Quantum free energy of a crystal with the corner-linked octahedra structure at T = 1/2

An infinite crystal has lattice vectors (2, 0, 0), (0, 2, 0) and (0, 0, 2), with A of mass 1 at (0, 0, 0) and B of mass 4 at (1, 0, 0), (0, 1, 0), (0, 0, 1). Each pair along a unit vector n has energy ½κ(n·(u − u′))² in its displacements, with κ = 6 at distance 1 and κ = 1 at distance √2. With ħ and Boltzmann's constant 1, bound W, the excess of the quantum over the classical free energy per mode.

Bounds are rounded outwards (lower ones down, upper ones up), and the gaps between them come from the printed numbers.

W is the mean of g = T ln(sinh y/y), y = √x, over the eigenvalues x = ω² of D, the matrix of force constants with each row divided by the mass of its site. As a sum of T ln(1 + x/ν²) over Matsubara frequencies ν, g(x) has derivatives of alternating sign. Since (a − b)² ≤ 2a² + 2b² for each spring, x is at most twice the highest ω² of one atom with the rest clamped, so x ≤ 24.

Site A has six springs of 6 to mass 4, so its own block of D has eigenvalues 12, 12, 12 and it adds to tr D² 3×12² + 6×9 = 486.
Each of the three sites B has two springs of 6 to mass 1 and eight springs of 1 to mass 4, so its own block of D has eigenvalues 1/2, 1/2, 4 and it adds to tr D² 2×(1/2)² + 4² + 2×9 + 8×1/16 = 35.

For k = 0, 1, …, the moments mₖ = ⟨xᵏ⟩ begin 1, 17/4, 197/4, 85109/128, 1183363/128, 266112679/2048. The means of (24 − x)xᵏ begin 79/4, 211/4, 66187/128, 859253/128, 188298713/2048.

A Gauss, Radau or Lobatto rule replaces the spectrum by a few weighted nodes with the same moments up to order K, fixing none, one or both ends of x's range as nodes. The others are the roots of a polynomial that is orthogonal under the weight which vanishes at those ends. The rule integrates a Hermite interpolant of g, whose remainder has one sign, so rules with a node at 0 give lower bounds and the others upper bounds.
K = 1: Lobatto gives (79/96) g(0) + (17/96) g(24), so W ≥ 0.231.
   Gauss gives g(17/4), so W ≤ 0.315.
K = 2: Radau gives (499/788) g(0) + (289/788) g(197/17), so W ≥ 0.272.
   Radau gives 0.92596 g(211/79) + (499/6740) g(24) ≈ 0.1903 + 0.0969, so W ≤ 0.288.
K = 3: Lobatto gives 0.5987 g(0) + 0.3790 g(9.803) + 0.02227 g(24) ≈ 0 + 0.2453 + 0.0291, so W ≥ 0.2744.
   Gauss, from the roots of 15968x² − 233268x + 204965, gives 0.7399 g(0.9390) + 0.26008 g(13.669) ≈ 0.05619 + 0.22053, so W ≤ 0.2768.
K = 4: Radau, from the roots of x² − 16.34766x + 32.99016, gives 0.38686 g(0) + 0.37206 g(2.3582) + 0.241083 g(13.9894) ≈ 0 + 0.06810 + 0.20822, so W ≥ 0.27632.
   Radau, from the roots of x² − 14.1730x + 11.6729, gives 0.73083 g(0.87799) + 0.26639 g(13.295) + 0.002778 g(24) ≈ 0.051989 + 0.220932 + 0.003635, so W ≤ 0.27656.

Gaps are relative to the last row's midpoint, W ≈ 0.276.
K | W ≥ | W ≤ | gap/W
5 | 0.276365 | 0.276414 | 0.018%
6 | 0.276391 | 0.276403 | 0.0043%
7 | 0.2763935 | 0.2763961 | 0.00094%
8 | 0.27639566 | 0.27639591 | 9.1×10⁻⁵%
These rules and 12 exact moments took 1 s. The Wigner–Kirkwood series begins with about 0.35417 − 0.13681 + 0.11727 − 0.12229 ≈ 0.2123. Over a range of T, K = 8 gives:
T | W ≥ | W ≤
2 | 0.086511 | 0.086512
1 | 0.162901 | 0.162902
1/2 | 0.276395 | 0.276396
1/4 | 0.406107 | 0.406176
1/8 | 0.5268 | 0.5284

The derivatives of √x alternate too, so the K = 8 rules put the zero-point energy per mode at 0.788 ≤ ⟨ω⟩/2 ≤ 0.815.